Ising network of seven spins with a uniform cavity mode

With Pauli matrices X, Y, Z, and no cut-off on the quanta, whose energy is the unit,
H = h + a†a + gV(a + a†), g = 0.3,
h = X₁ + X₂ + X₃ + X₄ + X₅ + X₆ + X₇ − 0.25(Z₁Z₂ + Z₂Z₃ + Z₂Z₅ + Z₂Z₆ + Z₂Z₇ + Z₃Z₄ + Z₄Z₅ + Z₄Z₆),
V = Z₁ + Z₂ + Z₃ + Z₄ + Z₅ + Z₆ + Z₇.
Enclose the lowest energy E.

Bounds are rounded outwards (lower ones down, upper ones up). Gaps come from the printed numbers.

h has the lowest level −7.130. With |A|² = A†A, dropping |a + gV|² leaves h − 0.09V² ≥ −8.746, where
V² = 7 + 2(Z₁Z₂ + Z₁Z₃ + Z₁Z₄ + Z₁Z₅ + Z₁Z₆ + Z₁Z₇ + Z₂Z₃ + Z₂Z₄ + Z₂Z₅ + Z₂Z₆ + Z₂Z₇ + Z₃Z₄ + Z₃Z₅ + Z₃Z₆ + Z₃Z₇ + Z₄Z₅ + Z₄Z₆ + Z₄Z₇ + Z₅Z₆ + Z₅Z₇ + Z₆Z₇).
The bound ignores the commutators
C = [h, V] = −2i(Y₁ + Y₂ + Y₃ + Y₄ + Y₅ + Y₆ + Y₇),
D = [V, C] = −4(X₁ + X₂ + X₃ + X₄ + X₅ + X₆ + X₇),
C†C = 28 + 8(Y₁Y₂ + Y₁Y₃ + Y₁Y₄ + Y₁Y₅ + Y₁Y₆ + Y₁Y₇ + Y₂Y₃ + Y₂Y₄ + Y₂Y₅ + Y₂Y₆ + Y₂Y₇ + Y₃Y₄ + Y₃Y₅ + Y₃Y₆ + Y₃Y₇ + Y₄Y₅ + Y₄Y₆ + Y₄Y₇ + Y₅Y₆ + Y₅Y₇ + Y₆Y₇).

Eigenstates have ⟨[H, Va]⟩ = ⟨(C − V)a − gV²⟩ = 0. Adding cg times this and its adjoint turns the square into |a + g(1 − c)V − gcC|², and leaves h − g²[(1 + c²)V² − c(1 − c)D + c²C†C]. Its lowest level, a lower bound on E for any c, is at least −8.671 at c = 0.05, −8.626 at 0.1, −8.613 at 0.15, −8.635 at 0.2 and −8.693 at 0.25 (near the best of eleven values tried, 70 ms in all). For c = 0.15 the operator is
h − 0.092025V² + 0.011475D − 0.002025C†C = −0.700875 + 0.9541(X₁ + X₂ + X₃ + X₄ + X₅ + X₆ + X₇) − 0.0162(Y₁Y₂ + Y₁Y₃ + Y₁Y₄ + Y₁Y₅ + Y₁Y₆ + Y₁Y₇ + Y₂Y₃ + Y₂Y₄ + Y₂Y₅ + Y₂Y₆ + Y₂Y₇ + Y₃Y₄ + Y₃Y₅ + Y₃Y₆ + Y₃Y₇ + Y₄Y₅ + Y₄Y₆ + Y₄Y₇ + Y₅Y₆ + Y₅Y₇ + Y₆Y₇) − 0.43405(Z₁Z₂ + Z₂Z₃ + Z₂Z₅ + Z₂Z₆ + Z₂Z₇ + Z₃Z₄ + Z₄Z₅ + Z₄Z₆) − 0.18405(Z₁Z₃ + Z₁Z₄ + Z₁Z₅ + Z₁Z₆ + Z₁Z₇ + Z₂Z₄ + Z₃Z₅ + Z₃Z₆ + Z₃Z₇ + Z₄Z₇ + Z₅Z₆ + Z₅Z₇ + Z₆Z₇).

The adiabatic bound works with the coordinate q = (a + a†)/2 instead. The zero-point energy of an oscillator of frequency κ gives a†a ≥ (1 − κ²)q² − (1 − κ)/2, and what is left can be minimized at each q. The lowest level of h + 0.6qV is concave in q, so it lies above its chords, and its slope is at most 4.2 in size. At q = 0, ±0.4, …, ±2.8 it is at least −7.131, −7.519, −8.429, −9.595, −10.907, −12.309, −13.773, −15.28. With κ = 0.1 the worst piece is −5.299 − 3.505q + 0.99q² − 0.45, at q ≈ 1.770, so E ≥ −8.852. A finer and wider grid gives −8.842 at κ = 0.1, and a coherent state at q = 1.7 gives E ≤ −8.359.

Ritz gives −7.516 with 1 quantum, −7.776 with 2, −8.152 with 4, −8.401 with 8 and −8.4211027 with 16. From below, E ≥ x if every 128×128 pivot Fₙ = h + n − x − (n + 1)g²VFₙ₊₁⁻¹V is positive, where a completed square shows Fₙ ≥ n/2 for large n. With that and Ritz at 31 quanta, E is in [−8.4211043, −8.4211042] (0.7 s). Relative to the shift from h's level (≈ 1.29) the gaps are 25% (square), 15% (commutator) and 33% (adiabatic).

uncertified means | h | V² | D | C†C
lowest level at c = 0 | −6.11 | 29.29 | 19.85 | 11.41
at c = 0.15 | −5.86 | 31.93 | 18.36 | 13.70
Ritz state, with ⟨a†a⟩ ≈ 2.8 | −5.44 | 34.52 | 16.22 | 26.01

As g varies, with the lower bounds on the left:
g | square | commutator (c) | adiabatic (κ) | E | coherent state
0.075 | −7.189 | −7.170 (0.25) | −7.178 (0.92) | [−7.156, −7.155] | −7.130
0.15 | −7.385 | −7.311 (0.25) | −7.327 (0.65) | [−7.246, −7.245] | −7.130
0.225 | −7.814 | −7.673 (0.25) | −7.737 (0.25) | [−7.498, −7.497] | −7.299
0.3 | −8.746 | −8.613 (0.15) | −8.842 (0.1) | [−8.422, −8.421] | −8.359
0.45 | −13.115 | −13.058 (0.05) | −13.456 (0.05) | [−12.976, −12.975] | −12.957
0.6 | −20.361 | −20.326 (0.03) | −20.766 (0) | [−20.273, −20.272] | −20.252